Raising a lower bound with T1 and T2 operators, a few at a time: 4 electrons in 4 orbitals of [NC···H···BeH]⁺ with H1 2.35 Å from C and 1.29 Å from Be

The reacting complex [NC···H···BeH]⁺, with H1 2.35 Å from C and 1.29 Å from Be, in a straight line. Bond lengths in Å: C–N 1.14. We keep 4 electrons in 4 localized RHF/6-31G orbitals, and freeze the other 14. Filled in the mean field: 1 = σ(C–H1–Be), 2 = π(C–N). Empty: 3 = σ*(H1–C), 4 = π*(C–N).

Let a_p and b_p remove an up and a down electron from orbital p, and E_pq = a_p†a_q + b_p†b_q. Then H = Σ h_pq E_pq + ½ Σ (pq|rs) (E_pq E_rs − δ_qr E_ps) is defined by these rounded integrals, with h_pq = h_qp and (pq|rs) = (qp|rs) = (rs|pq). Any others are set to zero. That can drop small repulsion integrals, apart from their mean field, which we add to h. With that and the rounding, this H is only a model of the active space. Energies are in millihartree.
h11 = −1721, h22 = −1800, h33 = −1615, h44 = −1421, h13 = 93, h24 = −63
(11|11) = 479, (11|22) = 228, (11|33) = 391, (11|44) = 240, (22|22) = 540, (22|33) = 404, (22|44) = 541, (33|33) = 571, (33|44) = 427, (44|44) = 559
(12|12) = 6, (13|13) = 125, (14|14) = 10, (23|23) = 16, (24|24) = 169, (34|34) = 25
(11|13) = 78, (11|24) = 51, (22|13) = −89, (22|24) = −32, (33|13) = −93, (33|24) = 100, (44|13) = −97, (44|24) = −30
(12|14) = 6, (12|23) = −7, (12|34) = −11, (13|24) = −39, (14|23) = −10, (14|34) = −11, (23|34) = 13

E₀ is the lowest energy of this finite-basis H for N↑ = 2 up and N↓ = 2 down electrons. Write u_p = a_p†a_p and d_p = b_p†b_p for the occupations. ⟨H⟩ is linear in the moments, the expectation values of normal-ordered products, which make up the reduced density matrices (RDMs). As H is real, we can take the state to be real, so that a product and its adjoint have the same moment. We also average every state over exchanging up and down, so that ⟨d1⟩ = ⟨u1⟩ and so on. Minimizing ⟨H⟩ over all values of the moments that meet a chosen set of necessary conditions is a semidefinite program, and gives a lower bound (the variational 2-RDM method, or bootstrap).

The N-representability conditions that we impose are:
- Sum rules: ⟨(N↑ − 2)X⟩ = ⟨(N↓ − 2)X⟩ = 0, where X is 1, a_p†a_q or b_p†b_q.
- The square O†O has ⟨O†O⟩ ≥ 0 for every real combination O of the operators in a chosen basis, so that their moment matrix ⟨A†B⟩ is positive semidefinite. It has a block for each way of changing N↑ and N↓, up to exchanging them: a†a (with b†b and 1), a†b, aa, ba, a†a†, a†b†, a and a†. Complete blocks give the P (pair), Q (hole pair) and G (particle–hole) conditions.

For a cubic operator O, the three-body terms cancel in the anticommutator {O†, O} = O†O + OO†, which we take as its square. So ⟨{O†, O}⟩ ≥ 0 is one more condition on the same moments (Erdahl). Cubic operators in the basis get blocks of their own, with entries ⟨{A†, B}⟩. The blocks are a†aa (with b†ba) and b†aa, which if complete give the T2 condition, and aaa and baa, which give T1. As in the T2′ condition, block a†aa can also take linear operators L′ and L″, through ⟨(O + L′)†(O + L′) + (O + L″)(O + L″)†⟩ ≥ 0.

This H is small enough to diagonalize, so we do that first. To make a trial state, we take the main kets of the exact lowest state, and optimize and round their amplitudes. This trial state, which we don't normalize, gives an upper bound. In its kets, pq creates the singlet pair a_p†b_q† + a_q†b_p†, and pp creates a_p†b_p†.
ψ = 500|11 22⟩ − 97|11 44⟩ − 70|22 33⟩ − 25|13 22⟩ + 14|33 44⟩ − 12|12 34⟩ − 6|11 33⟩ + 6|13 24⟩ + 5|24 33⟩ − 3|11 24⟩ + 3|13 44⟩
Its energy is U ≈ −5177.696, and its correlation energy, counted from its first ket, is 55. The orbitals hold 1.95, 1.92, 0.05 and 0.08 electrons. By the gap we mean U minus the lower bound, and by a gain or loss a rise or fall of the lower bound. We also use E₀ to judge our progress and decide when to stop.

We start with every linear and quadratic operator in the basis. The bound is then −5179.556.

At each step we look for single operators or small groups that would rule out the current minimizer, and shortlist them, mainly by cheap estimates that use ψ. We try each candidate by solving again, and keep the one that raises the bound most per operator. Those that we show or work through are picked afterwards: the winner, and a sample that favours large gains and violations. Choices are made before rounding, and ties or very near ties are broken arbitrarily. Gains, losses and computed bounds follow from the rounded gaps, so a very small gain or loss shows as zero. Moments, matrix entries, weights and other diagnostics are each rounded from unrounded values, so they can disagree in the last digits, or show as zero when small. Numbers are computed in floating point unless they are called proved. Proved bounds are rounded outwards, and the windows between them come from the printed numbers, as do percentages. By the minimizer we mean the optimal moments, taken near their analytic centre if they aren't unique.

The dual solution is a certificate: it writes ⟨H⟩ as the bound plus nonnegative terms, such as weighted squares. A term's slack is its value in ψ, so the slacks add up to the gap and show where the bound, or ψ, falls short. In a tight certificate, an operator's square can therefore have a large weight only if the operator nearly annihilates ψ. A certificate's split into squares isn't unique, so squares that we quote in different places can come from different splits. If a square averages to −v at the minimizer, forcing it up to zero should raise the bound by about kv²/2, where k is its stiffness. A new operator often gains more than that, since it allows other squares too. One extra solve gives the stiffness of every square: 1/k = gᵀ(∇²Φ)⁻¹g, where g is the gradient of that average with respect to the independent moments, and Φ = −μ Σ log det is the interior-point solver's barrier, summed over the blocks and scalar inequalities, at the central path's point with μ = gap/200.

Step 1. The gap is 1.860. We try 22 candidates, and show 11.
Slack in each block or other part of the certificate, leaving out any that rounds to zero: a†a 1.23, a†b 0.10, aa 0.11, ba 0.17, a†a† 0.10, a†b† 0.15.
Terms with most slack, taking at most one from each block: the square of a1†a2 + b1†b2 + 0.96 a4†a3 + 0.96 b4†b3 + … with weight 11 has 0.62.
(a) For A = b1†a4a2,
⟨{A†, A}⟩ = ⟨u1⟩ − ⟨u1d2⟩ − ⟨u1d4⟩ + ⟨u2u4⟩ = −0.00023
So O = A has ⟨{O†, O}⟩ = −0.00023, against 0.00013 in ψ.
Adding b1†a4a2 would give the enlarged matrix the lowest eigenvalue −0.00023, whose eigenvector's square has stiffness 390000, which suggests a gain of 0.010. It gains 0.014.
(b) The minimizer has ⟨a1†b4†b3a2⟩ = 0.0104 (0.0075 in ψ; coefficient −44 in ⟨H⟩, counting every term with this moment) and ⟨u4d4⟩ = 0.0377 (0.0361 in ψ). For A = b4†a4a2, B = b4†a3a1 and C = b3†a4a1,
⟨{A†, A}⟩ = ⟨u4⟩ + ⟨u2u4⟩ − ⟨u2d4⟩ − ⟨u4d4⟩ = 0.0005
⟨{A†, B}⟩ = ⟨a1†a3†a4a2⟩ = 0.0001, ⟨{B†, B}⟩ = ⟨u4⟩ + ⟨u1u3⟩ − ⟨u1d4⟩ − ⟨u3d4⟩ = 0.000
⟨{A†, C}⟩ = −⟨a1†b4†b3a2⟩ = −0.0104, ⟨{B†, C}⟩ = −⟨a3†b3†b4a4⟩ = −0.006, ⟨{C†, C}⟩ = ⟨u3⟩ + ⟨u1u4⟩ − ⟨u1d3⟩ − ⟨u3d4⟩ = 0.053
So O = A + 0.6B + 0.3C has ⟨{O†, O}⟩ = −0.0030, against 0.0010 in ψ.
Adding b3†a4a1, b4†a3a1 and b4†a4a2 would give eigenvalue −0.0021 and stiffness 480000, so we expect 1.1. They gain 0.604, though none of them helps alone.
(c) The minimizer has ⟨u3⟩ = 0.0259 (0.0237 in ψ) and ⟨u4⟩ = 0.0394 (0.0381 in ψ). For A = b3a4a2, B = b4a3a2 and C = b4a4a1,
⟨{A†, A}⟩ = 1 − ⟨u2⟩ − ⟨u3⟩ − ⟨u4⟩ + ⟨u2u4⟩ + ⟨u2d3⟩ + ⟨u3d4⟩ = 0.0004
⟨{A†, B}⟩ = ⟨a3†b4†b3a4⟩ = 0.0014, ⟨{B†, B}⟩ = 1 − ⟨u2⟩ − ⟨u3⟩ − ⟨u4⟩ + ⟨u2u3⟩ + ⟨u2d4⟩ + ⟨u3d4⟩ = 0.0026
⟨{A†, C}⟩ = ⟨a1†b4†b3a2⟩ = 0.0104, ⟨{B†, C}⟩ = ⟨a1†a4†a3a2⟩ = 0.0139, ⟨{C†, C}⟩ = 1 − ⟨u1⟩ − 2⟨u4⟩ + ⟨u1u4⟩ + ⟨u1d4⟩ + ⟨u4d4⟩ = 0.056
So O = A + 0.7B − 0.4C has ⟨{O†, O}⟩ = −0.0035, against 0.0014 in ψ.
Adding b4a4a1, b4a3a2 and b3a4a2 would give eigenvalue −0.0023 and stiffness 73000, so we expect 0.19. They gain 0.370, though none of them helps alone.
Gains from other candidates: a3†a4a2 and b1†b2a2 → 0.274; a3†a4a2, b1†b2a2 and b4†b3a2 → 0.456; b2†a3a1 → 0.001; b3†a3a1, b4†a4a1 and b4†a3a2 → 0.370; b3†a3a1 and b4†a3a2 → 0.168; b1a3a1 → 0.014; b3a3a1, b4a4a1 and b3a4a2 → 0.550; b4a3a1, b3a3a2 and b4a4a2 → 0.604.
We keep b3†a4a1, b4†a3a1 and b4†a4a2.

Step 2. The gap is 1.256. We try 22 candidates, and show 9.
Slack by part: a†a 0.70, a†b 0.08, aa 0.07, ba 0.15, a†a† 0.07, a†b† 0.10, b†aa 0.09.
(a) The minimizer has ⟨u4⟩ = 0.0393 (0.0381 in ψ). For A = b2a4a2 and B = b2a3a1,
⟨{A†, A}⟩ = 1 − 2⟨u2⟩ − ⟨u4⟩ + ⟨u2u4⟩ + ⟨u2d2⟩ + ⟨u2d4⟩ = −0.00040
⟨{A†, B}⟩ = ⟨a1†a3†a4a2⟩ = 0.0009, ⟨{B†, B}⟩ = 1 − ⟨u1⟩ − ⟨u2⟩ − ⟨u3⟩ + ⟨u1u3⟩ + ⟨u1d2⟩ + ⟨u2d3⟩ = 0.003
So O = A − 0.3B has ⟨{O†, O}⟩ = −0.00067, against 0.000070 in ψ.
Adding b2a3a1 and b2a4a2 would give eigenvalue −0.00063 and stiffness 570000, so we expect 0.11. They gain 0.114, and separately they gain 0.000 and 0.065.
(b) The minimizer has ⟨a1†a4†a3a2⟩ = 0.015 (0.011 in ψ; coefficient 112 in ⟨H⟩) and ⟨a1†b4†b1a4⟩ = −0.0017 (−0.0005 in ψ; coefficient 20 in ⟨H⟩). For A = b3†a3a2, B = b4†a4a2, C = b1†a2a1 and D = b3†a4a1,
⟨{A†, A}⟩ = ⟨u3⟩ + ⟨u2u3⟩ − ⟨u2d3⟩ − ⟨u3d3⟩ = 0.0055
⟨{A†, B}⟩ = −⟨a3†b4†b3a4⟩ = −0.0011, ⟨{B†, B}⟩ = ⟨u4⟩ + ⟨u2u4⟩ − ⟨u2d4⟩ − ⟨u4d4⟩ = 0.0018
⟨{A†, C}⟩ = ⟨a1†b3†b1a3⟩ = 0.0034, ⟨{B†, C}⟩ = ⟨a1†b4†b1a4⟩ = −0.0017, ⟨{C†, C}⟩ = ⟨u1⟩ + ⟨u1u2⟩ − ⟨u1d1⟩ − ⟨u1d2⟩ = 0.0022
⟨{A†, D}⟩ = ⟨a1†a4†a3a2⟩ = 0.0151, ⟨{B†, D}⟩ = −⟨a1†b4†b3a2⟩ = −0.0096, ⟨{C†, D}⟩ = −⟨a1†b4†b2a3⟩ = 0.0028, ⟨{D†, D}⟩ = ⟨u3⟩ + ⟨u1u4⟩ − ⟨u1d3⟩ − ⟨u3d4⟩ = 0.051
So O = A − B − 0.8C − 0.4D has ⟨{O†, O}⟩ = −0.0071, against 0.00089 in ψ.
Adding b1†a2a1 and b3†a3a2 would give eigenvalue −0.0026 and stiffness 46000, so we expect 0.16. They gain 0.297, and separately they gain 0.043 and 0.092.
(c) For A = b2†a3a1,
⟨{A†, A}⟩ = ⟨u2⟩ + ⟨u1u3⟩ − ⟨u1d2⟩ − ⟨u2d3⟩ = −0.00040
So O = A has ⟨{O†, O}⟩ = −0.00040, against 0.00013 in ψ.
Adding b2†a3a1 would give eigenvalue −0.00042 and stiffness 600000, so we expect 0.053. It gains 0.134.
Gains from other candidates: b1†a2a1, b2†a4a2 and b3†a3a2 → 0.364; b2†a4a2 and b3†a3a2 → 0.156; b2†a4a2, b3†a3a2 and b3†a4a3 → 0.173; b3†a3a2 → 0.092; b3†a4a2 → 0.005; b4a2a1 → 0.001.
We keep b1†a2a1 and b3†a3a2.

Step 3. The gap is 0.959. We try 22 candidates, and show 9.
Terms with most slack: the square of a2†a4 + b2†b4 − 0.45 a1†a3 − 0.45 b1†b3 + … with weight 238 has 0.33; the square of b4†a4a2 − 0.86 b3†a3a2 + 0.75 b1†a2a1 + 0.75 b4†a3a1 + … with weight 115 has 0.08; the square of b4a2 − b2a4 − 0.37 b3a1 + 0.37 b1a3 with weight 96 has 0.08.
(a) The minimizer has ⟨a1†a4†a3a2⟩ = 0.015 (0.011 in ψ; coefficient 112 in ⟨H⟩) and ⟨u2d3⟩ = 0.0228 (0.0215 in ψ). For A = b3†a3a2, B = b3†a4a1 and C = b3†a2a1,
⟨{A†, A}⟩ = ⟨u3⟩ + ⟨u2u3⟩ − ⟨u2d3⟩ − ⟨u3d3⟩ = 0.00605
⟨{A†, B}⟩ = ⟨a1†a4†a3a2⟩ = 0.0148, ⟨{B†, B}⟩ = ⟨u3⟩ + ⟨u1u4⟩ − ⟨u1d3⟩ − ⟨u3d4⟩ = 0.0541
⟨{A†, C}⟩ = −⟨u2a1†a3⟩ + ⟨d3a1†a3⟩ = 0.0498, ⟨{B†, C}⟩ = ⟨u1a2†a4⟩ − ⟨d3a2†a4⟩ = −0.002, ⟨{C†, C}⟩ = ⟨u3⟩ + ⟨u1u2⟩ − ⟨u1d3⟩ − ⟨u2d3⟩ = 0.93
So O = A − 0.3B − 0.05C has ⟨{O†, O}⟩ = −0.00068, against 0.00057 in ψ.
Adding b3†a2a1 would give eigenvalue −0.0010 and stiffness 170000, so we expect 0.085. It gains 0.135.
(b) The minimizer has ⟨u3⟩ = 0.0260 (0.0237 in ψ). For A = b3a3a1 and B = b2a2a1,
⟨{A†, A}⟩ = 1 − ⟨u1⟩ − 2⟨u3⟩ + ⟨u1u3⟩ + ⟨u1d3⟩ + ⟨u3d3⟩ = −0.0005
⟨{A†, B}⟩ = ⟨a2†b2†b3a3⟩ = −0.017, ⟨{B†, B}⟩ = 1 − ⟨u1⟩ − 2⟨u2⟩ + ⟨u1u2⟩ + ⟨u1d2⟩ + ⟨u2d2⟩ = 0.94
So O = A + 0.02B has ⟨{O†, O}⟩ = −0.00080, against 0.000061 in ψ.
Adding b2a2a1 and b3a3a1 would give eigenvalue −0.00086 and stiffness 450000, so we expect 0.17. They gain 0.115, and separately they gain 0.000 and 0.054.
(c) The minimizer has ⟨a1†a4†a3a2⟩ = 0.015 (0.011 in ψ; coefficient 112 in ⟨H⟩) and ⟨a2†b3†b4a3⟩ = −0.0024 (−0.0013 in ψ; coefficient 52 in ⟨H⟩). For A = b2†a4a2, B = b3†a3a2 and C = b3†a4a1,
⟨{A†, A}⟩ = ⟨u2⟩ + ⟨u2u4⟩ − ⟨u2d2⟩ − ⟨u2d4⟩ = 0.0019
⟨{A†, B}⟩ = −⟨a2†b3†b4a3⟩ = 0.0024, ⟨{B†, B}⟩ = ⟨u3⟩ + ⟨u2u3⟩ − ⟨u2d3⟩ − ⟨u3d3⟩ = 0.0061
⟨{A†, C}⟩ = −⟨a1†b2†b3a2⟩ = −0.0015, ⟨{B†, C}⟩ = ⟨a1†a4†a3a2⟩ = 0.0148, ⟨{C†, C}⟩ = ⟨u3⟩ + ⟨u1u4⟩ − ⟨u1d3⟩ − ⟨u3d4⟩ = 0.054
So O = A − B + 0.3C has ⟨{O†, O}⟩ = −0.0017, against 0.0014 in ψ.
Adding b2†a4a2 would give eigenvalue −0.0011 and stiffness 100000, so we expect 0.061. It gains 0.067.
Gains from other candidates: b1†a4a3 → 0.027; b2†a4a2, b3†a2a1 and b3†a4a3 → 0.234; b3†a4a2 → 0.054; b3a3a1 and b4a3a2 → 0.103; b1a4a2, b3a4a2 and b2a4a3 → 0.045; b2a4a2 → 0.028.
We keep b3†a2a1, which takes two electrons from σ(C–H1–Be) and π(C–N) and puts one into σ*(H1–C). To see why b1†a2a1 and b3†a2a1 go together, note that b1†a2a1|13 22⟩ = −b3†a2a1|11 22⟩. These kets have amplitudes −25 and 500 in ψ, so they cancel in b1†a2a1 − 0.05 b3†a2a1. Its square averages to 0.00027 in ψ, against 0.0026 for b1†a2a1 alone. The new certificate has b3†a2a1 in the square of b1†a2a1 + 0.95 b3†a3a2 − 0.32 b3†a4a1 − 0.1 b3†a2a1 + …, with weight 124.

Step 4. The gap is 0.824. We try 22 candidates, and show 6.
add | lowest eigenvector of the enlarged matrix | eigenvalue −v | eigenvector's square in ψ | k | kv²/2 | gain
b1†a4a3 | 0.7 b3†a3a2 + 0.5 b4†a3a1 − 0.4 b4†a4a2 − 0.018 b1†a4a3 + … | −0.00018 | 0.000085 | 2500000 | 0.041 | 0.040
b2†a3a1 | 0.7 b2†a3a1 + 0.5 b1†a2a1 + 0.5 b3†a3a2 − 0.1 b3†a4a1 + … | −0.0013 | 0.00008 | 49000 | 0.041 | 0.090
b2†a4a2 | 0.7 b3†a3a2 − 0.6 b2†a4a2 − 0.3 b1†a2a1 − 0.2 b3†a4a1 + … | −0.0010 | 0.00028 | 180000 | 0.090 | 0.085
b2†a4a2, b3†a4a3 | 0.6 b2†a4a2 − 0.5 b3†a3a2 − 0.4 b3†a4a3 + 0.4 b4†a4a2 + … | −0.0017 | 0.00021 | 70000 | 0.10 | 0.099
b2a2a1, b3a3a1 | b3a3a1 + 0.016 b2a2a1 | −0.00054 | 0.000019 | 660000 | 0.10 | 0.074
b3a4a2, b2a4a3 | 0.8 b2a4a3 + 0.6 b3a4a2 | −0.00086 | 0.00012 | 100000 | 0.037 | 0.041
We keep b2†a3a1, which takes two electrons from σ(C–H1–Be) and σ*(H1–C) and puts one into π(C–N). Since b2†a3a1 takes an electron from the nearly empty σ*(H1–C), and its adjoint puts an electron into the nearly full σ(C–H1–Be), both nearly annihilate ψ, and its square averages to only 0.0001 there. The new certificate has b2†a3a1 in the square of b4†a3a1 − 0.72 b2†a3a1 − 0.06 b4†a4a2 + 0.011 b3†a2a1 + …, with weight 406, and its cross terms with b2†a3a1 supply 6.4 of the coefficient 32 of ⟨a2†b2†b3a3⟩ in ⟨H⟩.

Step 5. The gap is 0.734. We try 22 candidates, and show 11.
Slack by part: a†a 0.33, a†b 0.09, aa 0.02, ba 0.07, a†a† 0.02, a†b† 0.09, b†aa 0.11.
(a) The minimizer has ⟨u4⟩ = 0.0392 (0.0381 in ψ). For A = b1a4a2 and B = b2a3a2,
⟨{A†, A}⟩ = 1 − ⟨u1⟩ − ⟨u2⟩ − ⟨u4⟩ + ⟨u1d2⟩ + ⟨u1d4⟩ + ⟨u2u4⟩ = 0.00050
⟨{A†, B}⟩ = ⟨a1†b4†b3a2⟩ = 0.0076, ⟨{B†, B}⟩ = 1 − 2⟨u2⟩ − ⟨u3⟩ + ⟨u2u3⟩ + ⟨u2d2⟩ + ⟨u2d3⟩ = 0.057
So O = A − 0.1B has ⟨{O†, O}⟩ = −0.00045, against 0.00014 in ψ.
Adding b2a3a2 and b1a4a2 would give eigenvalue −0.00050 and stiffness 1200000, so we expect 0.15. They gain 0.142, though neither helps alone.
(b) The minimizer has ⟨a2†b3†b4a3⟩ = −0.0022 (−0.0013 in ψ; coefficient 52 in ⟨H⟩) and ⟨a1†a4†a3a2⟩ = 0.0141 (0.0109 in ψ; coefficient 112 in ⟨H⟩). For A = b2†a4a2, B = b3†a3a2 and C = b3†a4a1,
⟨{A†, A}⟩ = ⟨u2⟩ + ⟨u2u4⟩ − ⟨u2d2⟩ − ⟨u2d4⟩ = 0.0011
⟨{A†, B}⟩ = −⟨a2†b3†b4a3⟩ = 0.00218, ⟨{B†, B}⟩ = ⟨u3⟩ + ⟨u2u3⟩ − ⟨u2d3⟩ − ⟨u3d3⟩ = 0.0064
⟨{A†, C}⟩ = −⟨a1†b2†b3a2⟩ = −0.0008, ⟨{B†, C}⟩ = ⟨a1†a4†a3a2⟩ = 0.0141, ⟨{C†, C}⟩ = ⟨u3⟩ + ⟨u1u4⟩ − ⟨u1d3⟩ − ⟨u3d4⟩ = 0.054
So O = A − 0.7B + 0.2C has ⟨{O†, O}⟩ = −0.00092, against 0.00062 in ψ.
Adding b2†a4a2 would give eigenvalue −0.00095 and stiffness 180000, so we expect 0.081. It gains 0.084.
(c) The minimizer has ⟨u3⟩ = 0.0251 (0.0237 in ψ). For A = b3a3a1,
⟨{A†, A}⟩ = 1 − ⟨u1⟩ − 2⟨u3⟩ + ⟨u1u3⟩ + ⟨u1d3⟩ + ⟨u3d3⟩ = −0.00035
So O = A has ⟨{O†, O}⟩ = −0.00035, against 0.00013 in ψ.
Adding b3a3a1 would give eigenvalue −0.00035 and stiffness 610000, so we expect 0.037. It gains 0.035.
Gains from other candidates: b1†a3a1, b2†a2a1 and b3†a3a1 → 0.116; b1†a3a1 and b2†a4a1 → 0.142; b1†a4a1 → 0.009; b1†a4a3 → 0.036; b2†a4a2 and b3†a4a3 → 0.094; b3†a4a2 → 0.035; b3†a4a3 → 0.046; b2a4a1, b2a3a2 and b3a4a2 → 0.198.
We keep b2†a4a2, which takes two electrons from π(C–N) and π*(C–N) and puts one into π(C–N). The new certificate has b2†a4a2 in the square of b4†a3a1 + 0.71 b4†a4a2 − 0.61 b2†a3a1 + 0.41 b2†a4a2 + …, with weight 286.

Step 6. The gap is 0.650. We try 22 candidates, and show 11.
(a) The minimizer has ⟨a1†a4†a3a2⟩ = 0.0138 (0.0109 in ψ; coefficient 112 in ⟨H⟩). For A = b2†a3a2, B = b2†a4a1 and C = b4†a3a2,
⟨{A†, A}⟩ = ⟨u2⟩ + ⟨u2u3⟩ − ⟨u2d2⟩ − ⟨u2d3⟩ = 0.0028
⟨{A†, B}⟩ = ⟨a1†a4†a3a2⟩ = 0.0138, ⟨{B†, B}⟩ = ⟨u2⟩ + ⟨u1u4⟩ − ⟨u1d2⟩ − ⟨u2d4⟩ = 0.057
⟨{A†, C}⟩ = ⟨a2†a4⟩ − ⟨d2a2†a4⟩ − ⟨d3a2†a4⟩ = 0.0055, ⟨{B†, C}⟩ = 0, ⟨{C†, C}⟩ = ⟨u4⟩ + ⟨u2u3⟩ − ⟨u2d4⟩ − ⟨u3d4⟩ = 0.06
So O = A − 0.2B − 0.1C has ⟨{O†, O}⟩ = −0.00094, against 0.00013 in ψ.
Adding b2†a4a1, b2†a3a2 and b4†a3a2 would give eigenvalue −0.0010 and stiffness 360000, so we expect 0.18. They gain 0.176, though none of them helps alone.
(b) The minimizer has ⟨a2†b3†b2a3⟩ = −0.0015 (−0.0005 in ψ; coefficient 32 in ⟨H⟩). For A = b2†a2a1 and B = b3†a3a1,
⟨{A†, A}⟩ = ⟨u2⟩ + ⟨u1u2⟩ − ⟨u1d2⟩ − ⟨u2d2⟩ = 0.0003
⟨{A†, B}⟩ = −⟨a2†b3†b2a3⟩ = 0.0015, ⟨{B†, B}⟩ = ⟨u3⟩ + ⟨u1u3⟩ − ⟨u1d3⟩ − ⟨u3d3⟩ = 0.0015
So O = A − 0.7B has ⟨{O†, O}⟩ = −0.0011, against 0.00017 in ψ.
Adding b2†a2a1 and b3†a3a1 would give eigenvalue −0.00071 and stiffness 75000, so we expect 0.019. They gain 0.026, though neither helps alone.
Gains from other candidates: b1†a3a2 → 0.047; b3†a4a3 → 0.010; b4a2a1 → 0.004; b4a2a1 and b3a3a1 → 0.037; b4a2a1 and b2a4a1 → 0.088; b4a2a1 and b1a4a2 → 0.052; b2a4a1, b4a4a1 and b2a3a2 → 0.176; b2a3a2 and b1a4a2 → 0.094; b3a4a2 and b2a4a3 → 0.026.
We keep b2†a4a1, b2†a3a2 and b4†a3a2.

Step 7. The gap is 0.474. We try 22 candidates, and show 11.
Slack by part: a†a 0.254, a†b 0.008, ba 0.051, a†b† 0.026, b†aa 0.135.
Terms with most slack: the square of a2†a4 + b2†b4 − 0.42 a1†a3 − 0.55 + … with weight 174 has 0.20; the square of b4†a3a1 + 0.81 b1†a2a1 − 0.46 b2†a3a1 + 0.18 b3†a3a2 + … with weight 290 has 0.05.
(a) The minimizer has ⟨d1a1†a3⟩ = −0.0502 (−0.0482 in ψ; coefficient 312 in ⟨H⟩). For A = b2†a4a2, B = b1†a2a1, C = b1†a3a2 and D = b3†a2a1,
⟨{A†, A}⟩ = ⟨u2⟩ + ⟨u2u4⟩ − ⟨u2d2⟩ − ⟨u2d4⟩ = 0.00109
⟨{A†, B}⟩ = ⟨a1†b2†b1a4⟩ = 0.00119, ⟨{B†, B}⟩ = ⟨u1⟩ + ⟨u1u2⟩ − ⟨u1d1⟩ − ⟨u1d2⟩ = 0.00284
⟨{A†, C}⟩ = −⟨a1†b4†b3a2⟩ = −0.00796, ⟨{B†, C}⟩ = ⟨d1a1†a3⟩ − ⟨u2a1†a3⟩ = −0.0086, ⟨{C†, C}⟩ = ⟨u1⟩ − ⟨u1d2⟩ − ⟨u1d3⟩ + ⟨u2u3⟩ = 0.0554
⟨{A†, D}⟩ = ⟨a1†b2†b3a4⟩ = 0.0244, ⟨{B†, D}⟩ = ⟨a1†a3⟩ − ⟨d1a1†a3⟩ − ⟨d2a1†a3⟩ = 0.0482, ⟨{C†, D}⟩ = ⟨a1†b1†b3a3⟩ = −0.137, ⟨{D†, D}⟩ = ⟨u3⟩ + ⟨u1u2⟩ − ⟨u1d3⟩ − ⟨u2d3⟩ = 0.94
So O = A + 0.5B + 0.15C − 0.03D has ⟨{O†, O}⟩ = −0.00027, against 0.000051 in ψ.
Adding b1†a3a2 would give eigenvalue −0.00036 and stiffness 230000, so we expect 0.015. It gains 0.049.
(b) For A = b2a3a1, B = b1a4a1 and C = b3a4a3,
⟨{A†, A}⟩ = 1 − ⟨u1⟩ − ⟨u2⟩ − ⟨u3⟩ + ⟨u1u3⟩ + ⟨u1d2⟩ + ⟨u2d3⟩ = 0.00109
⟨{A†, B}⟩ = ⟨a1†b4†b3a2⟩ = 0.00796, ⟨{B†, B}⟩ = 1 − 2⟨u1⟩ − ⟨u4⟩ + ⟨u1u4⟩ + ⟨u1d1⟩ + ⟨u1d4⟩ = 0.0554
⟨{A†, C}⟩ = −⟨a1†b2†b3a4⟩ = −0.0244, ⟨{B†, C}⟩ = ⟨a1†b1†b3a3⟩ = −0.137, ⟨{C†, C}⟩ = 1 − 2⟨u3⟩ − ⟨u4⟩ + ⟨u3u4⟩ + ⟨u3d3⟩ + ⟨u3d4⟩ = 0.94
So O = A − 0.12B + 0.01C has ⟨{O†, O}⟩ = −0.000088, against 0.000010 in ψ.
Adding b2a3a1, b1a4a1 and b3a4a3 would give eigenvalue −0.000090 and stiffness 2500000, so we expect 0.010. They gain 0.015, though none of them helps alone.
Gains from other candidates: b1†a4a1, b1†a3a2 and b3†a4a3 → 0.093; b1†a4a2 → 0.033; b1†a4a3 → 0.038; b1†a4a3 and b3†a4a3 → 0.073; b2†a2a1 → 0.004; b3†a3a1 → 0.008; b4†a2a1 → 0.038; b2a3a1 and b1a4a1 → 0.006; b2a4a1, b3a4a2 and b2a4a3 → 0.008.
We keep b1†a3a2, which takes two electrons from π(C–N) and σ*(H1–C) and puts one into σ(C–H1–Be).

Step 8. The gap is 0.425. We try 21 candidates.
As a check, we then solve for each operator not yet in block b†aa, with these gains: b1†a3a1 → 0.001; b1†a4a1 → 0.015; b1†a4a2 → 0.020; b1†a4a3 → 0.025; b2†a2a1 → 0.006; b2†a4a3 → 0.000; b3†a3a1 → 0.001; b3†a4a2 → 0.002; b3†a4a3 → 0.018; b4†a2a1 → 0.037; b4†a4a1 → 0.000; b4†a4a3 → 0.015.
The best of these is also the best of our candidates. We keep b4†a2a1, which takes two electrons from σ(C–H1–Be) and π(C–N) and puts one into π*(C–N).

Step 9. The gap is 0.388. We try 22 candidates, and show 9.
add | eigenvector | −v | in ψ | k | kv²/2 | gain
b1†a4a1 | 0.8 b1†a2a1 − 0.4 b1†a4a1 + 0.4 b3†a3a2 − 0.2 b4†a4a2 + … | −0.00034 | 0.00010 | 290000 | 0.017 | 0.021
b1†a4a1, b1†a4a3 | 0.7 b1†a4a1 − 0.7 b1†a2a1 − 0.1 b1†a3a2 + 0.1 b4†a3a1 + … | −0.00060 | 0.000021 | 120000 | 0.022 | 0.038
b1†a4a2 | 0.8 b2†a3a2 + 0.6 b1†a4a2 − 0.2 b2†a4a1 − 0.07 b4†a3a2 + … | −0.000039 | 0.0000018 | 4000000 | 0.003 | 0.008
b1†a4a3, b3†a4a3 | 0.7 b3†a4a3 − 0.6 b3†a3a2 − 0.3 b2†a4a2 − 0.2 b4†a3a1 + … | −0.00061 | 0.000019 | 170000 | 0.032 | 0.044
b2†a2a1 | 0.7 b2†a2a1 − 0.7 b2†a3a2 + 0.1 b4†a3a2 + 0.09 b2†a4a1 + … | −0.00030 | 0.000030 | 77000 | 0.003 | 0.003
b3†a3a1 | 0.8 b2†a3a2 + 0.5 b3†a3a1 − 0.2 b2†a4a1 + … | −0.000044 | 0.000027 | 360000 | <0.001 | 0.001
b3†a4a2 | 0.8 b3†a4a2 + 0.6 b2†a3a2 − 0.2 b2†a4a1 + … | −0.000068 | 0.000020 | 690000 | 0.002 | 0.002
b4†a4a3 | 0.7 b4†a4a3 + 0.6 b2†a3a2 − 0.2 b2†a4a1 − 0.1 b4†a3a2 + … | −0.00024 | 0.000031 | 1700000 | 0.049 | 0.038
b2a4a1, b3a4a2, b2a4a3 | 0.8 b2a4a3 + 0.6 b3a4a2 − 0.3 b2a4a1 | −0.00037 | 0.000047 | 130000 | 0.009 | 0.009
We keep b4†a4a3, which takes two electrons from σ*(H1–C) and π*(C–N) and puts one into π*(C–N).

Step 10. The gap is 0.350. We try 17 candidates, and show 9.
Terms with most slack: the square of a1†a3 + b1†b3 − 0.99 a2†a4 − 0.99 b2†b4 + … with weight 85 has 0.17; the square of b4a3 + b3a4 + 0.1 b3a2 + 0.1 b2a3 + … with weight 48 has 0.06.
(a) The minimizer has ⟨u2d3⟩ = 0.0222 (0.0215 in ψ) and ⟨a1†a4†a3a2⟩ = 0.0117 (0.0109 in ψ; coefficient 112 in ⟨H⟩). For A = b3†a3a2, B = b3†a4a1, C = b3†a2a1 and D = b1†a4a3,
⟨{A†, A}⟩ = ⟨u3⟩ + ⟨u2u3⟩ − ⟨u2d3⟩ − ⟨u3d3⟩ = 0.005093
⟨{A†, B}⟩ = ⟨a1†a4†a3a2⟩ = 0.01173, ⟨{B†, B}⟩ = ⟨u3⟩ + ⟨u1u4⟩ − ⟨u1d3⟩ − ⟨u3d4⟩ = 0.0553
⟨{A†, C}⟩ = −⟨u2a1†a3⟩ + ⟨d3a1†a3⟩ = 0.04875, ⟨{B†, C}⟩ = ⟨u1a2†a4⟩ − ⟨d3a2†a4⟩ = −0.0016, ⟨{C†, C}⟩ = ⟨u3⟩ + ⟨u1u2⟩ − ⟨u1d3⟩ − ⟨u2d3⟩ = 0.936
⟨{A†, D}⟩ = ⟨a1†b2†b4a3⟩ = 0.0365, ⟨{B†, D}⟩ = −⟨a1†b1†b3a3⟩ = 0.1372, ⟨{C†, D}⟩ = 0, ⟨{D†, D}⟩ = ⟨u1⟩ − ⟨u1d3⟩ − ⟨u1d4⟩ + ⟨u3u4⟩ = 0.94
So O = A − 0.18B − 0.05C − 0.012D has ⟨{O†, O}⟩ = −0.000050, against 0.000043 in ψ.
Adding b1†a4a3 would give eigenvalue −0.00013 and stiffness 5900000, so we expect 0.050. It gains 0.020.
(b) The minimizer has ⟨u3⟩ = 0.0242 (0.0237 in ψ). For A = b3a2a1, B = b2a3a1 and C = b1a2a1,
⟨{A†, A}⟩ = 1 − ⟨u1⟩ − ⟨u2⟩ − ⟨u3⟩ + ⟨u1u2⟩ + ⟨u1d3⟩ + ⟨u2d3⟩ = 0.00276
⟨{A†, B}⟩ = ⟨a2†b3†b2a3⟩ = −0.00093, ⟨{B†, B}⟩ = 1 − ⟨u1⟩ − ⟨u2⟩ − ⟨u3⟩ + ⟨u1u3⟩ + ⟨u1d2⟩ + ⟨u2d3⟩ = 0.0011
⟨{A†, C}⟩ = −⟨a1†a3⟩ + ⟨d1a1†a3⟩ + ⟨d2a1†a3⟩ = −0.0479, ⟨{B†, C}⟩ = ⟨a1†b2†b3a2⟩ = 0.0005, ⟨{C†, C}⟩ = 1 − 2⟨u1⟩ − ⟨u2⟩ + ⟨u1u2⟩ + ⟨u1d1⟩ + ⟨u1d2⟩ = 0.94
So O = A + 0.7B + 0.05C has ⟨{O†, O}⟩ = −0.00041, against 0.000070 in ψ.
Adding b1a2a1, b3a2a1 and b2a3a1 would give eigenvalue −0.00029 and stiffness 390000, so we expect 0.016. They gain 0.009, though none of them helps alone.
Gains from other candidates: b1†a4a2 → 0.008; b2†a2a1 → 0.009; b3†a3a1 → 0.001; b3†a4a2 → 0.004; b3†a4a3 → 0.016; b4†a4a1 → 0.006; b2a4a1, b4a4a1 and b2a4a3 → 0.005.
We keep b1†a4a3, which takes two electrons from σ*(H1–C) and π*(C–N) and puts one into σ(C–H1–Be).

Step 11. The gap is 0.330. We try 16 candidates, and show 8.
Slack by part: a†a 0.200, a†b 0.002, ba 0.063, a†b† 0.038, b†aa 0.027.
add | eigenvector | −v | in ψ | k | kv²/2 | gain
b1†a4a1 | 0.7 b1†a4a1 − 0.6 b1†a2a1 + 0.3 b4†a3a1 − 0.1 b1†a3a2 + … | −0.00023 | 0.000013 | 130000 | 0.003 | 0.009
b2†a4a3 | 0.9 b4†a4a3 + 0.3 b2†a3a2 − 0.2 b2†a4a1 − 0.017 b2†a4a3 + … | −0.000088 | 0.000075 | 2400000 | 0.009 | 0.018
b3†a3a1 | 0.7 b4†a4a3 − 0.6 b2†a3a2 − 0.4 b3†a3a1 + 0.08 b2†a4a1 + … | −0.000011 | 0.000025 | 840000 | <0.001 | 0.000
b3†a4a3 | 0.7 b3†a4a3 − 0.5 b2†a4a2 − 0.4 b3†a3a2 − 0.2 b4†a3a1 + … | −0.00031 | 0.000011 | 290000 | 0.014 | 0.016
b4†a4a1 | 0.8 b2†a3a2 − 0.4 b4†a4a3 − 0.3 b4†a4a1 − 0.2 b2†a4a1 + … | −0.000011 | 0.000034 | 1100000 | <0.001 | 0.002
b1a2a1, b3a2a1, b2a3a1 | 0.8 b3a2a1 + 0.5 b2a3a1 + 0.04 b1a2a1 | −0.00019 | 0.000031 | 400000 | 0.007 | 0.007
b1a4a2, b3a4a2, b2a4a3 | 0.8 b2a4a3 + 0.5 b3a4a2 − 0.3 b1a4a2 | −0.00018 | 0.000028 | 280000 | 0.005 | 0.005
b3a4a2, b2a4a3 | 0.8 b2a4a3 + 0.6 b3a4a2 | −0.000036 | 0.00012 | 310000 | <0.001 | 0.001
We keep b2†a4a3, which takes two electrons from σ*(H1–C) and π*(C–N) and puts one into π(C–N).

Step 12. The gap is 0.312. We try 17 candidates, and show 9.
add | eigenvector | −v | in ψ | k | kv²/2 | gain
b1†a4a1 | 0.7 b1†a4a1 + 0.5 b1†a2a1 + 0.4 b4†a3a1 + 0.1 b2†a4a2 + … | −0.00014 | 0.000009 | 220000 | 0.002 | 0.016
b2†a2a1, b3†a3a1 | 0.7 b2†a2a1 − 0.7 b3†a3a1 − 0.3 b2†a3a2 − 0.07 b4†a4a3 + … | −0.00032 | 0.000016 | 170000 | 0.009 | 0.014
b3†a3a1 | 0.7 b2†a3a2 + 0.6 b3†a3a1 + 0.4 b4†a4a3 − 0.2 b2†a4a1 + … | −0.000048 | 0.000025 | 180000 | <0.001 | 0.001
b3†a4a2 | 0.8 b3†a4a2 − 0.4 b2†a3a2 − 0.3 b4†a4a3 + 0.1 b2†a4a1 + … | −0.000040 | 0.000050 | 650000 | 0.001 | 0.006
b3†a4a3 | 0.7 b3†a4a3 − 0.6 b2†a4a2 + 0.2 b3†a3a2 − 0.2 b4†a3a1 + … | −0.00032 | 0.000011 | 270000 | 0.014 | 0.014
b4†a4a1 | 0.9 b4†a4a3 + 0.4 b4†a4a1 − 0.2 b4†a3a2 − 0.04 b2†a4a1 + … | −0.0000071 | 0.000012 | 140000 | <0.001 | 0.000
b1a2a1, b3a2a1, b2a3a1 | 0.8 b3a2a1 + 0.6 b2a3a1 + 0.04 b1a2a1 | −0.00025 | 0.000040 | 420000 | 0.013 | 0.009
b1a4a2, b3a4a2, b2a4a3 | 0.8 b2a4a3 + 0.5 b3a4a2 − 0.3 b1a4a2 | −0.00028 | 0.000034 | 320000 | 0.013 | 0.010
b3a4a2, b2a4a3 | 0.8 b2a4a3 + 0.6 b3a4a2 | −0.00011 | 0.00012 | 340000 | 0.002 | 0.004
We keep b1†a4a1, which takes two electrons from σ(C–H1–Be) and π*(C–N) and puts one into σ(C–H1–Be). Note that (b1†a4a1)†|13 22⟩ = −(b1†a4a3)†|11 22⟩. These kets have amplitudes −25 and 500 in ψ, so they cancel in the adjoint of b1†a4a1 − 0.05 b1†a4a3. Its square averages to 0.0024 in ψ, against 0.0048 for b1†a4a1 alone. The new certificate has b1†a4a1 in the square of b1†a4a1 − 0.89 b2†a3a1 − 0.19 b1†a3a2 + 0.09 b1†a2a1 − 0.05 b1†a4a3 + …, with weight 228, and its cross terms with b1†a4a1 supply 39 of the coefficient 180 of ⟨u1a2†a4⟩ in ⟨H⟩.

Step 13. The gap is 0.296. We try 15 candidates, and show 7.
add | eigenvector | −v | in ψ | k | kv²/2 | gain
b3†a3a1 | 0.7 b4†a4a3 − 0.6 b3†a3a1 − 0.2 b4†a3a2 − 0.06 b2†a3a2 + … | −0.000080 | 0.0000047 | 280000 | 0.001 | 0.002
b3†a4a2 | 0.7 b3†a4a2 − 0.5 b4†a4a3 − 0.5 b2†a3a2 + 0.2 b2†a4a1 + … | −0.00010 | 0.000054 | 390000 | 0.002 | 0.002
b3†a4a3 | 0.7 b2†a4a2 − 0.7 b3†a4a3 + 0.04 b1†a4a1 − 0.04 b1†a4a3 + … | −0.00027 | 0.000009 | 440000 | 0.016 | 0.010
b4†a4a1 | 0.7 b4†a4a3 + 0.7 b4†a4a1 − 0.2 b4†a3a2 + … | −0.00018 | 0.000010 | 340000 | 0.006 | 0.006
b1a2a1, b3a2a1, b2a3a1 | 0.8 b3a2a1 + 0.6 b2a3a1 + 0.04 b1a2a1 | −0.00023 | 0.000040 | 490000 | 0.013 | 0.007
b2a4a1, b3a4a2, b2a4a3 | 0.8 b2a4a3 + 0.6 b3a4a2 − 0.2 b2a4a1 | −0.00020 | 0.000032 | 330000 | 0.007 | 0.005
b2a3a2, b3a4a2, b2a4a3 | 0.8 b2a4a3 + 0.5 b3a4a2 − 0.04 b2a3a2 | −0.00020 | 0.000050 | 460000 | 0.009 | 0.006
We keep b3†a4a3, which takes two electrons from σ*(H1–C) and π*(C–N) and puts one into σ*(H1–C). Note that (b3†a4a3)†|13 22⟩ = (b1†a4a3)†|11 22⟩. These kets have amplitudes −25 and 500 in ψ, so they cancel in the adjoint of b3†a4a3 + 0.05 b1†a4a3. Its square averages to 0.00027 in ψ, against 0.0026 for b3†a4a3 alone. The new certificate has b3†a4a3 in the square of b4†a3a1 + 0.9 b4†a4a2 + 0.89 b3†a3a2 + 0.57 b3†a4a3 + …, with weight 121, and its cross terms with b3†a4a3 supply 124 of the coefficient 400 of ⟨d3a2†a4⟩ in ⟨H⟩.

In tables, O combines the new operators, and perhaps some already in the basis, so that its square has a negative average at the minimizer.

Steps 14 and 15, showing only what we keep:
step | gap | add | O | ⟨{O†, O}⟩ | in ψ | gain
14 | 0.286 | b4†a4a1 | b4†a4a3 + 0.7 b4†a4a1 − 0.27 b4†a3a2 − 0.02 b2†a4a3 | −0.00022 | 0.000052 | 0.006
15 | 0.280 | b1†a3a1 | (no short one found with round coefficients and a sizeable violation) | – | – | 0.004

At step 14 we also tried adding many operators at once and pruning them, but got no better small group. With 20 operators added, the bound is −5177.972 and the gap is 0.276. We stop here, after trying two more steps and undoing them, because they gain little per operator. The first one's best candidate, b3†a3a1, would gain only 0.003. Adding many operators at once and pruning them gives no better small group.

To judge what completing one block would gain, we can add up kv²/2 over the negative eigenvectors that it would have at the last minimizer:
block | lowest eigenvalue | Σ kv²/2 | gain
a†aa | −0.00088 | 0.17 | 0.187
b†aa | −0.000090 | 0.003 | 0.009
aaa | 0 | 0 | 0.000
baa | −0.000090 | 0.003 | 0.009
Completing every cubic block would leave a gap of 0.089.

To see which of the first 14 choices still matter, we take each out of the final basis in turn:
operators | gain when added | loss if removed now
b3†a4a1, b4†a3a1, b4†a4a2 | 0.604 | 0.111
b1†a2a1, b3†a3a2 | 0.297 | 0.016
b3†a2a1 | 0.135 | 0.015
b2†a3a1 | 0.090 | 0.024
b2†a4a2 | 0.084 | 0.026
b2†a4a1, b2†a3a2, b4†a3a2 | 0.176 | 0.121
b1†a3a2 | 0.049 | 0.020
b4†a2a1 | 0.037 | 0.016
b4†a4a3 | 0.038 | 0.051
b1†a4a3 | 0.020 | 0.018
b2†a4a3 | 0.018 | 0.028
b1†a4a1 | 0.016 | 0.012
b3†a4a3 | 0.010 | 0.010
b4†a4a1 | 0.006 | 0.007

The sum-of-squares certificate for the conditions that we chose, rounded to rational numbers and verified in exact arithmetic, proves E₀ ≥ −5177.972. These are some of its main squares:
weight | operator | slack
721 | a1†b1† + 0.18 a1†b3† + 0.18 a3†b1† + 0.12 a3†b3† + … | 0.024
348 | b4a4 + 0.2 b2a2 + 0.07 b4a2 + 0.07 b2a4 + … | 0.011
88 | a2†a4 + 0.91 b2†b4 − 0.89 a1†a3 − 0.8 b1†b3 + … | 0.131
526 | b4†a4a3 + 0.19 b1†a3a1 + 0.17 b2†a3a2 − 0.13 b4†a3a2 + … | 0.011
324 | b4†a3a1 + 0.63 b3†a3a2 − 0.26 b4†a4a2 − 0.25 b2†a4a2 + … | 0.007
209 | b1†a4a1 − 0.86 b2†a3a1 − 0.56 b3†a3a2 − 0.55 b2†a4a2 + … | 0.006
Since b4†a3a1 takes an electron from the nearly empty σ*(H1–C), and its adjoint puts an electron into the nearly full σ(C–H1–Be), both nearly annihilate ψ, and its square averages to only 0.0001 there.

With the trial state, we have proved −5177.972 ≤ E₀ ≤ −5177.695, a window of 0.277, or 0.50% of ψ's correlation energy. Our earlier diagonalization gave E₀ ≈ −5177.735, so the lower bound is off by 0.237 and the upper by 0.040.